Freezing one spin at a time: a lower bound for an acyclic C₁₃H₁₅ anion in the Hubbard model

The neutral parent is C₁₃H₁₅, with the SMILES [CH2]C(C=C)=CC=CC(=C)C=CC=C. Its 13 carbons, numbered in that order, have one π orbital each, and the 12 bonds are 1–2–3–4, 5–6–7–8–9, 10–11–12–13, 2–5 and 8–10. The Hamiltonian is H = −t Σ hᵢⱼ + U Σ nᵢ↑nᵢ↓, where hᵢⱼ = Σσ (c†ᵢσ cⱼσ + h.c.) hops along a bond. Here t = 1 and U = 2, so energies are in units of t.

We bound E₀, the lowest energy of this finite lattice model with 14 π electrons, from below using only 13×13 matrices.

Bounds are rounded outwards (lower ones down, upper ones up), unless marked “about”. Gaps and percentages come from the printed numbers.

The Hückel levels are ±2.071, ±1.891, ±1.502, ±1.103, ±0.673, ±0.458 and 0, so 14 free electrons close a shell below a gap of 0.458. Minimizing the one-body part and the interaction separately gives about −13.40. From above, the best determinant found, which breaks spin symmetry with |n↑ − n↓| up to 0.62, gives −7.899 and a matrix-product state of bond dimension 200 gives E₀ ≤ −8.862, a correlation energy of 0.963.

Every multiplet has a state with seven electrons of each spin. Write H = H↑ + H↓, where H↑ has the up spins' one-body terms and half of the interaction. The down electrons don't move in H↑ (a Falicov–Kimball model), so its minimum is found by freezing them on seven atoms, raising those by 1, and filling the lowest seven levels. H↓ has the same minimum. There are 1,716 patterns, and all were bounded in interval arithmetic in 0.2 s. These are the lowest eight and the highest two. A bond is cut if just one of its ends holds a frozen electron.

frozen on | equivalent patterns | bonds cut | moving electrons there | energy ≥
{2, 4, 6, 8, 11, 12, 13} | 1 | 10 | 2.41 | −4.7918
{2, 3, 4, 6, 8, 11, 13} | 1 | 10 | 2.43 | −4.7849
{2, 4, 6, 8, 10, 11, 13} | 1 | 10 | 2.46 | −4.7550
{2, 4, 6, 8, 10, 11, 12} | 1 | 9 | 2.46 | −4.7539
{2, 3, 6, 8, 11, 12, 13} | 1 | 9 | 2.50 | −4.7334
{2, 4, 6, 8, 9, 10, 12} | 1 | 10 | 2.45 | −4.7253
{2, 4, 5, 6, 8, 11, 13} | 1 | 10 | 2.45 | −4.7253
{2, 4, 6, 7, 8, 11, 13} | 1 | 10 | 2.45 | −4.7240
{1, 2, 5, 6, 7, 9, 13} | 1 | 4 | not unique | −3.9705
{1, 5, 6, 7, 9, 12, 13} | 1 | 5 | not unique | −3.9618

With {2, 4, 6, 8, 11, 12, 13} frozen, the filled levels are −1.620, −1.431, −0.879, −0.560, −0.301 and 0 (twice), and the next is 1.191. Before rounding, the filled levels add up to the table's first energy, so E₀ ≥ 2×(−4.7918) = −9.5836. That closes 84% of the distance from −13.40 to the upper bound and leaves 75% of the correlation energy.

Nothing yet makes the frozen and the moving electrons share one density, as the two spins do at Sᶻ = 0 in any multiplet. Adding Σ wᵢ(nᵢ↑ − nᵢ↓) to H↑ and subtracting it from H↓ leaves H unchanged, and keeps the halves mirror images. A moving electron now pays wᵢ and a frozen one −wᵢ. The table gives densities per spin and atom for the pattern above, each rounded on its own, and tuned values of w, with w₁ = 0.

atom | frozen | moving | trial state | w
1 | 0 | 0.82 | 0.57 | 0
2 | 1 | 0.34 | 0.53 | −0.12
3 | 0 | 0.70 | 0.50 | −0.12
4 | 1 | 0.24 | 0.51 | −0.08
5 | 0 | 0.75 | 0.60 | −0.05
6 | 1 | 0.30 | 0.54 | −0.12
7 | 0 | 0.75 | 0.60 | −0.05
8 | 1 | 0.34 | 0.53 | −0.12
9 | 0 | 0.83 | 0.57 | 0.01
10 | 0 | 0.73 | 0.50 | −0.1
11 | 1 | 0.32 | 0.51 | −0.09
12 | 1 | 0.51 | 0.50 | −0.11
13 | 1 | 0.36 | 0.51 | −0.07

lowest patterns now | bonds cut | filled levels' sum ≥ | Σw over the pattern | energy ≥
{1, 2, 4, 6, 9, 10, 12} | 10 | −5.1204 | −0.52 | −4.6004
{2, 4, 6, 7, 9, 10, 12} | 11 | −5.1680 | −0.57 | −4.5980
{2, 4, 7, 9, 10, 11, 12} | 9 | −5.1363 | −0.54 | −4.5963
{1, 3, 6, 8, 9, 11, 13} | 10 | −5.1044 | −0.51 | −4.5944
{2, 4, 7, 8, 9, 10, 12} | 8 | −5.1638 | −0.57 | −4.5938
{1, 3, 6, 8, 9, 10, 12} | 9 | −5.1535 | −0.56 | −4.5935

So E₀ ≥ 2×(−4.6004) = −9.2008, and the gap shrinks by 53%, to 35% of the correlation energy. For other U and electron numbers N the same steps give:

U | N | a lowest pattern at w = 0 | bonds cut | E₀ ≥ | with tuned w | E₀ ≤ (determinant)
−4 | 14 | {1, 3, 5, 7, 9, 10, 12} | 12 | −36.075 | −35.811 | −33.596
0.5 | 14 | {2, 4, 6, 8, 11, 12, 13} | 10 | −13.728 | −13.596 | −13.492
4 | 14 | {2, 4, 6, 8, 11, 12, 13} | 10 | −5.368 | −4.865 | −2.426
8 | 14 | {2, 4, 6, 8, 11, 12, 13} | 10 | 0.992 | 1.386 | 4.026
16 | 14 | {1, 2, 3, 5, 6, 8, 12} | 7 | 10.660 | 10.967 | 13.154
2 | 12 | {1, 3, 5, 7, 9, 10} | 10 | −11.584 | −11.201 | −9.899
2 | 16 | {2, 3, 4, 5, 6, 7, 8, 12} | 5 | −6.279 | −5.698 | −4.632